Density-matrix conditions for an 11-site piece of the triangular lattice in the Hubbard model

The sites, with one orbital each, lie on a triangular grid:

   1   2   3   4
 5   6       7   8   9
                  10  11

The 16 nearest-neighbour bonds are 1–2–3–4, 5–6, 7–8–9–10–11, 1–5, 1–6, 2–6, 3–7, 4–7, 4–8, 8–10 and 9–11. The Hamiltonian is H = −t Σ hᵢⱼ + U Σ nᵢ↑nᵢ↓, where hᵢⱼ = Σσ (c†ᵢσ cⱼσ + h.c.) hops along a bond. Here t = 1 and U = 2, so energies are in units of t.

We bound E₀, the lowest energy of this finite lattice model with 11 electrons and any spin, by minimizing ⟨H⟩ under conditions that every two-electron density matrix obeys. The dual solutions are verified in interval arithmetic.

Bounds are rounded outwards (lower ones down, upper ones up). Gaps, gains and their percentages come from the printed numbers.

The one-electron levels are −3.053, −2.629, −2, −0.457, 0.299, 1 (four times), 1.702 and 2.138, so 11 free electrons leave an open shell, with one in the four orbitals at 1. The best determinant found gives E₀ ≤ −9.197 and a Lanczos vector of spin 1/2 over 213,444 determinants gives E₀ ≤ −9.745, a correlation energy of 0.548.

Averaged over spin rotations and the eight permutations of the sites that preserve H, the one- and two-electron density matrices have 1447 distinct entries, which fix ⟨H⟩ and are tied by ⟨Σnᵢ⟩ = 11 and ⟨c†c(Σnᵢ − 11)⟩ = 0. Condition D asks for ⟨A†A⟩ ≥ 0 for every combination A of products cc, which gives blocks of 66 singlet and 55 triplet pairs. Alone, it lets all 55 electron pairs take the ground state of two electrons with the one-body terms divided by 10. That energy is at least −0.5730 for a singlet and −0.5683 for a triplet, so E₀ ≥ 55×(−0.5730) = −31.5150. This puts 8.62 electrons in one orbital.

Q does the same for c†c†, and G for c†c less a constant, with 121 charge and 121 spin operators. T1 and T2 ask for ⟨A†A + AA†⟩ ≥ 0 with A made of ccc or of c†cc, in which three-electron terms cancel. Here their terms lie on at most two sites or on one of the 20 connected triples. Symmetry splits the blocks further.

conditions | largest block | seconds | E₀ ≥ | gap/correlation energy
DQ | 39 | 2.0 | −11.379 | 298%
DG | 67 | 4.6 | −10.341 | 109%
DQG | 67 | 4.5 | −10.144 | 73%
DQG + T1 | 77 | 6.8 | −10.084 | 62%
DQG + T2 terms within a bond | 67 | 6.1 | −10.144 | 73%
DQG + T2 terms on any two sites | 185 | 6.8 | −10.099 | 65%
DQG + T1 + T2 | 239 | 13 | −9.957 | 39%
DQG at Sᶻ = ½, without the spin average | 133 | 50 | −10.102 | 65%

The optima found violate the missing conditions by these lowest eigenvalues, for A with a unit vector of coefficients over distinct products of spin orbitals.

optimum | Q (singlet, triplet) | G (charge, spin) | T1 (spin ½, 3/2) | T2 (spin ½, 3/2)
D | −4.4, −4.4 | −19, −39 | −3.3, −2.1 | −16, −15
DQ | imposed | −0.22, −0.28 | −0.051, −0.025 | −0.32, −0.28
DG | −0.081, −0.018 | imposed | −0.035, −0.013 | −0.037, −0.017
DQG | imposed | imposed | −0.018, −0.013 | −0.022, −0.018
DQG + T1 | imposed | imposed | imposed | −0.012, −0.014

A most violated T2 operator at the DQG optimum has 1%, 74% and 25% of its weight on one, two and three sites. Of the 0.187 that T1 and T2 gain together, T1 alone brings 32% and T2 within bonds 0%. Taking one block out of DQG lowers its unrounded bound by 0.239 for G's spin block, 0.221 for D's singlets, 0.083 for Q's singlets, 0.033 for Q's triplets and 0.027 for G's charge block, and by under 0.001 for D's triplets. Some of the uncertified optimal moments compare with the symmetry-averaged trial state's as follows.

moment | DQ | DQG | all five | trial state
⟨n₁⟩ | 0.926 | 0.912 | 0.913 | 1.140
⟨n₂⟩ | 1.123 | 1.150 | 1.157 | 1.197
⟨n₃⟩ | 1.066 | 1.077 | 1.085 | 1.064
⟨n₄⟩ | 0.920 | 0.892 | 0.884 | 0.765
⟨n₅⟩ | 1.088 | 1.118 | 1.130 | 1.139
⟨n₁↑n₁↓⟩ | 0.048 | 0.108 | 0.127 | 0.217
⟨n₂↑n₂↓⟩ | 0.174 | 0.247 | 0.270 | 0.310
⟨n₃↑n₃↓⟩ | 0.131 | 0.205 | 0.224 | 0.226
⟨n₄↑n₄↓⟩ | 0.046 | 0.107 | 0.118 | 0.095
⟨n₅↑n₅↓⟩ | 0.135 | 0.198 | 0.217 | 0.250
⟨h₁₂⟩ | 0.727 | 0.759 | 0.767 | 0.789
⟨h₁₅⟩ | 0.892 | 0.888 | 0.882 | 0.976
⟨h₁₆⟩ | 0.905 | 0.886 | 0.909 | 0.280
⟨h₂₃⟩ | 1.163 | 1.123 | 1.159 | 1.156
⟨h₃₄⟩ | 0.736 | 0.783 | 0.783 | 0.783
⟨S₁·S₂⟩ | −0.165 | −0.100 | −0.088 | −0.084
⟨S₁·S₅⟩ | −0.294 | −0.149 | −0.130 | −0.158
⟨S₁·S₆⟩ | −0.334 | −0.120 | −0.115 | 0.116
⟨S₂·S₃⟩ | −0.453 | −0.192 | −0.200 | −0.180
natural occupation 5 | 1.624 | 1.655 | 1.697 | 1.863
natural occupation 6 | 0.473 | 0.469 | 0.459 | 1.000
natural occupation 7 | 0.453 | 0.440 | 0.404 | 0.130

As the electron number N varies, the first three rungs give these lower bounds.

N | best determinant | trial spin | E₀ ≤ | DQ | DG | DQG | last gap/correlation energy
7 | −13.697 | 1/2 | −14.037 | −14.915 | −14.155 | −14.129 | 27%
8 | −13.303 | 0 | −13.803 | −14.893 | −13.951 | −13.911 | 22%
9 | −12.299 | 1/2 | −12.791 | −14.161 | −13.085 | −13.020 | 47%
10 | −10.826 | 0 | −11.419 | −12.909 | −11.825 | −11.689 | 46%
11 | −9.197 | 1/2 | −9.745 | −11.379 | −10.341 | −10.144 | 73%
12 | −7.549 | 1 | −8.042 | −9.562 | −8.707 | −8.464 | 86%
13 | −5.885 | 3/2 | −6.310 | −7.426 | −6.868 | −6.570 | 61%